Certified bond orders and spin correlations of a C₁₂H₁₂ hydrocarbon with one hexagon in the Hubbard model

The molecule is C₁₂H₁₂, with the SMILES C=CC1=CC(=C)C(=C)C=C1C=C. Its 12 carbons, numbered in that order, have one π orbital each, and the 12 bonds are 1–2–3–4–5–6, 7–8, 9–10–11–12, 3–10, 5–7 and 7–9. The Hamiltonian is H = −t Σ hᵢⱼ + U Σ nᵢ↑nᵢ↓, where hᵢⱼ = Σσ (c†ᵢσ cⱼσ + h.c.) hops along a bond. Here t = 1 and U = 2, so energies are in units of t.

Consider the lowest state of this finite lattice model with 12 π electrons and total spin S = Sᶻ = 0, or the equal mixture if there are several. We bound its expectation values of 12 local operators X, such as h₁₂, n₆↑n₆↓ and S₁·S₂. A bond's order is ⟨hᵢⱼ⟩/2.

Bounds are rounded outwards (lower ones down, upper ones up). Ratios and percentages come from the printed numbers.

The Hückel levels are ±2.335, ±1.715, ±1.450, ±1, ±0.661 and ±0.261, so 12 free electrons close a shell below a gap of 0.522. Atom by atom, the frontier orbitals are (0.24, 0.06, −0.22, −0.34, 0.13, 0.51, −0.13, −0.51, 0.34, 0.22, −0.06, −0.24) at −0.261 and (0.24, −0.06, −0.22, 0.34, 0.13, −0.51, 0.13, −0.51, 0.34, −0.22, −0.06, 0.24) at 0.261. A Lanczos vector of spin 0 over 853,776 determinants shows that the lowest singlet has ⟨H⟩ ≤ −9.9040, against −9.0519 for the best determinant found, a correlation energy of 0.8521. So that singlet's ⟨X⟩ lies between the least and greatest values over all moments that obey its ceiling on ⟨H⟩, make ⟨A†B⟩ a positive semidefinite matrix, and have ⟨A†Z⟩ = 0 for Z = Σnᵢ − 12 and the total Sᶻ and S⁺. They are also invariant under spin rotations, particle–hole conjugation and the symmetry (1↔12, 2↔11, 3↔10, 4↔9, 5↔7, 6↔8). A and B run over 1, cᵢσ, nᵢ, nᵢ↑nᵢ↓, cᵢ↑cᵢ↓ and the spins Sᵢ and the families below, together with adjoints, spin-rotated images and i ↔ j.

level | added | moments | ⟨H⟩ ≥ | room under the ceiling | room/correlation energy | seconds for all X
1 | nᵢ↓cᵢ↑ on the 12 atoms | 222 | −10.4367 | 0.5327 | 63% | 3.0
2 | Sᶻᵢcⱼ↑ + S⁻ᵢcⱼ↓ on the 12 bonds; Sᶻᵢcₖ↑ + S⁻ᵢcₖ↓ on the 16 pairs i, k two bonds apart | 844 | −10.0252 | 0.1212 | 14% | 25
3 | nᵢcⱼ↑ on the 12 bonds; c†ⱼ↓cᵢ↑cᵢ↓ on the 12 bonds; c†ᵢσ cⱼσ′ and cᵢσ cⱼσ′ on the 12 bonds | 1962 | −9.9812 | 0.0772 | 9.1% | 190
4 | stationarity conditions, ⟨[H, A†B]⟩ = 0, true of any eigenstate, for A and B of the form cᵢ↑ or nᵢ↓cᵢ↑ | 1962 | −9.9723 | 0.0683 | 8.0% | 200

Each end of each interval on ⟨X⟩ has its own verified certificate.

X | free electrons | level 1 | level 2 | level 3 | level 4 | symmetry-averaged trial state
h₁₂ | 1.793 | [0.86, 1.94] | [1.32, 1.83] | [1.391, 1.792] | [1.515, 1.686] | 1.640
h₂₃ | 0.856 | [0.23, 1.49] | [0.51, 1.14] | [0.565, 1.067] | [0.702, 0.916] | 0.795
h₃₄ | 1.434 | [0.46, 1.72] | [0.97, 1.57] | [1.041, 1.521] | [1.149, 1.424] | 1.340
h₃,₁₀ | 0.875 | [−0.03, 1.63] | [0.45, 1.28] | [0.547, 1.207] | [0.709, 1.053] | 0.869
h₄₅ | 0.976 | [0.32, 1.59] | [0.64, 1.30] | [0.706, 1.229] | [0.833, 1.085] | 0.938
h₅₇ | 0.755 | [−0.09, 1.52] | [0.37, 1.18] | [0.464, 1.105] | [0.631, 0.907] | 0.779
h₁₂ − h₅₇ | 1.038 | [−0.22, 1.76] | [0.35, 1.30] | [0.450, 1.202] | [0.696, 1.004] | 0.861
n₃↑n₃↓ | 0.250 | [0.06, 0.32] | [0.131, 0.235] | [0.141, 0.226] | [0.168, 0.209] | 0.188
n₆↑n₆↓ | 0.250 | [0.01, 0.27] | [0.062, 0.188] | [0.073, 0.176] | [0.099, 0.152] | 0.129
S₁·S₂ | −0.301 | [−0.68, 0.68] | [−0.54, −0.32] | [−0.522, −0.351] | [−0.468, −0.400] | −0.447
S₄·S₆ | 0.000 | [−0.69, 0.69] | [−0.12, 0.14] | [−0.065, 0.127] | [−0.050, 0.122] | 0.055
S₅·S₇ | −0.053 | [−0.64, 0.64] | [−0.25, 0.04] | [−0.211, 0.008] | [−0.170, −0.011] | −0.091

Level 2 proves that bond 1–2 has a higher order than 5–7, that the interaction lowers ⟨n₆↑n₆↓⟩, that the interaction lowers ⟨S₁·S₂⟩ and that the interaction lowers ⟨n₃↑n₃↓⟩. No level proves that the spins on atoms 4 and 6 are ferromagnetically correlated, as in the trial state. Subtracting level 4's intervals of h₁₂ and h₅₇ would give [0.608, 1.055], 1.45 times as wide as bounding the difference itself. Stationarity narrows the intervals by 10% for S₄·S₆ up to 60% for S₁·S₂.

A worse trial state raises the ceiling. At level 3 the interval for h₅₇ then grows like this:

ceiling raised by | room | interval | width/√room
0 | 0.0772 | [0.464, 1.105] | 2.3
0.08 | 0.1572 | [0.321, 1.231] | 2.3
0.2 | 0.2772 | [0.162, 1.361] | 2.3
1 | 1.0772 | [−0.472, 1.780] | 2.2

From the first row to the third, the width goes as the room to the power 0.49, near the ½ expected if the least energy at fixed ⟨X⟩ is quadratic in ⟨X⟩.